The best order of 5 unequal ions in a linear harmonic trap

5 classical particles move on the x axis: 2 of kind A (charge q = 1, trap energy 0.5x²), 1 of kind B (charge q = 2, trap energy x²) and 2 of kind C (charge q = 3, trap energy 1.5x²). A pair at distance r adds qq′/r. Find the order in the ground state, and enclose its energy E₀.

Bounds, including the cost of other orders, are rounded outwards (lower ones down, upper ones up), and the closest rival's energy down and its slack up. Percentages come from the printed bounds.

Clusters first. Write each trap energy as kx²/2. The k total 10, so Lagrange's identity bounds the trap energy below by Σ_pairs kk′r²/20, and each pair can be minimized alone.
pair | number | energy | best r | minimum
AA | 1 | (1/20)r² + 1/r | 2.154 | 0.6962
AB | 2 | (1/10)r² + 2/r | 2.154 | 1.3925
AC | 4 | (3/20)r² + 3/r | 2.154 | 2.0887
BC | 2 | (3/10)r² + 6/r | 2.154 | 4.1774
CC | 1 | (9/20)r² + 9/r | 2.154 | 6.2661
So E₀ ≥ 26.45. The sum of a triple's three such pair energies has the minimum (certified as below) ABA 3.795 (×1), ACA 5.224 (×2), ACB 8.290 (×4), ACC 11.312 (×2), BCC 16.195 (×1). Each pair lies in 3 triples, and dividing the total by 3 gives E₀ ≥ 28.74. The 5 clusters of 4, divided by 3, give 30.61.

In a fixed order each pair energy is convex in x′ − x, so it lies above its tangent at trial positions, a constant force qq′/r². The particles then decouple. With G the net force on one from the others, minimizing kx²/2 − Gx gives E ≥ E_trial − Σ (kx − G)²/(2k) for that whole order. Take ABCCA at −2.54, −1.47, −0.21, 1.21, 2.47. For each later particle, a row gives the distance, the pair energy and the force on that particle.
A₁ | 1.07, 1.86916, 1.747 | 2.33, 1.28755, 0.553 | 3.75, 0.8, 0.213 | 5.01, 0.1996, 0.04
B₂ | 1.26, 4.7619, 3.779 | 2.68, 2.23881, 0.835 | 3.94, 0.50761, 0.129
C₃ | 1.42, 6.33803, 4.463 | 2.68, 1.1194, 0.418
C₄ | 1.26, 2.38095, 1.89
particle | G | kx | slack
A₁ | −2.553 | −2.54 | 8.5×10⁻⁵
B₂ | −2.996 | −2.94 | 0.00078
C₃ | −0.549 | −0.63 | 0.0011
C₄ | 3.621 | 3.63 | 1.4×10⁻⁵
A₅ | 2.477 | 2.47 | 2.5×10⁻⁵
The rows' pair energies sum to 4.15631 + 7.50832 + 7.45743 + 2.38095, and the trap adds 10.69945. The minimum for ABCCA is therefore in [32.2004, 32.2025].

trial for ABCCA | lower | upper | gap/E₀
equal spacing 1.3 from −2.7, matched to the equilibrium | 31.39 | 32.38 | 3.1%
equilibrium rounded to 0.1 | 32.06 | 32.23 | 0.53%
equilibrium rounded to 0.01 | 32.2004 | 32.2025 | 0.0065%
equilibrium rounded to 0.001 | 32.2021565 | 32.2021608 | 1.3×10⁻⁵%
Measured from the final upper bound, the cluster bounds leave 18%, 11% and 4.9%.

The closest rival, AACCB, taken at −2.6, −1.76, −0.67, 0.73, 2.1, has the unbalanced forces 0.016, 0.034, −0.033, −0.041, 0.004, so it can't go below its energy less its slack, 32.332 − 0.002 = 32.33. Certifying all 16 orders (up to reflection) at their equilibria, in interval arithmetic, took 0.02 s.
rank | order | spacings | E, at least
1 | ABCCA | 1.07, 1.27, 1.42, 1.26 | 32.2021598
2 | AACCB | 0.84, 1.08, 1.40, 1.37 | 32.332
3 | ACBCA | 1.25, 1.24, 1.24, 1.25 | 32.334
4 | ACCAB | 1.26, 1.41, 1.03, 0.95 | 32.450
5 | ACACB | 1.25, 1.01, 1.00, 1.36 | 32.541
6 | AACBC | 0.84, 1.08, 1.22, 1.29 | 32.640
7 | AABCC | 0.82, 0.91, 1.22, 1.47 | 32.647
8 | ABCAC | 1.07, 1.26, 1.01, 1.06 | 32.689
9 | ABACC | 1.05, 0.87, 0.99, 1.47 | 32.749
10 | ACBAC | 1.25, 1.22, 0.85, 1.04 | 32.867
11 | ACABC | 1.24, 0.99, 0.84, 1.27 | 32.895
12 | BACAC | 0.95, 1.02, 1.00, 1.06 | 32.942
13 | BAACC | 0.92, 0.67, 0.97, 1.46 | 33.054
14 | BCAAC | 1.35, 0.97, 0.65, 1.02 | 33.122
15 | CABAC | 1.03, 0.83, 0.83, 1.03 | 33.41
16 | CAABC | 1.01, 0.64, 0.81, 1.26 | 33.49
The first equilibrium's energy is at most 32.2021599. So 32.2021598 ≤ E₀ ≤ 32.2021599, and the ground state is ABCCA. Any inequivalent order costs at least 0.12 more, about 0.37% of E₀.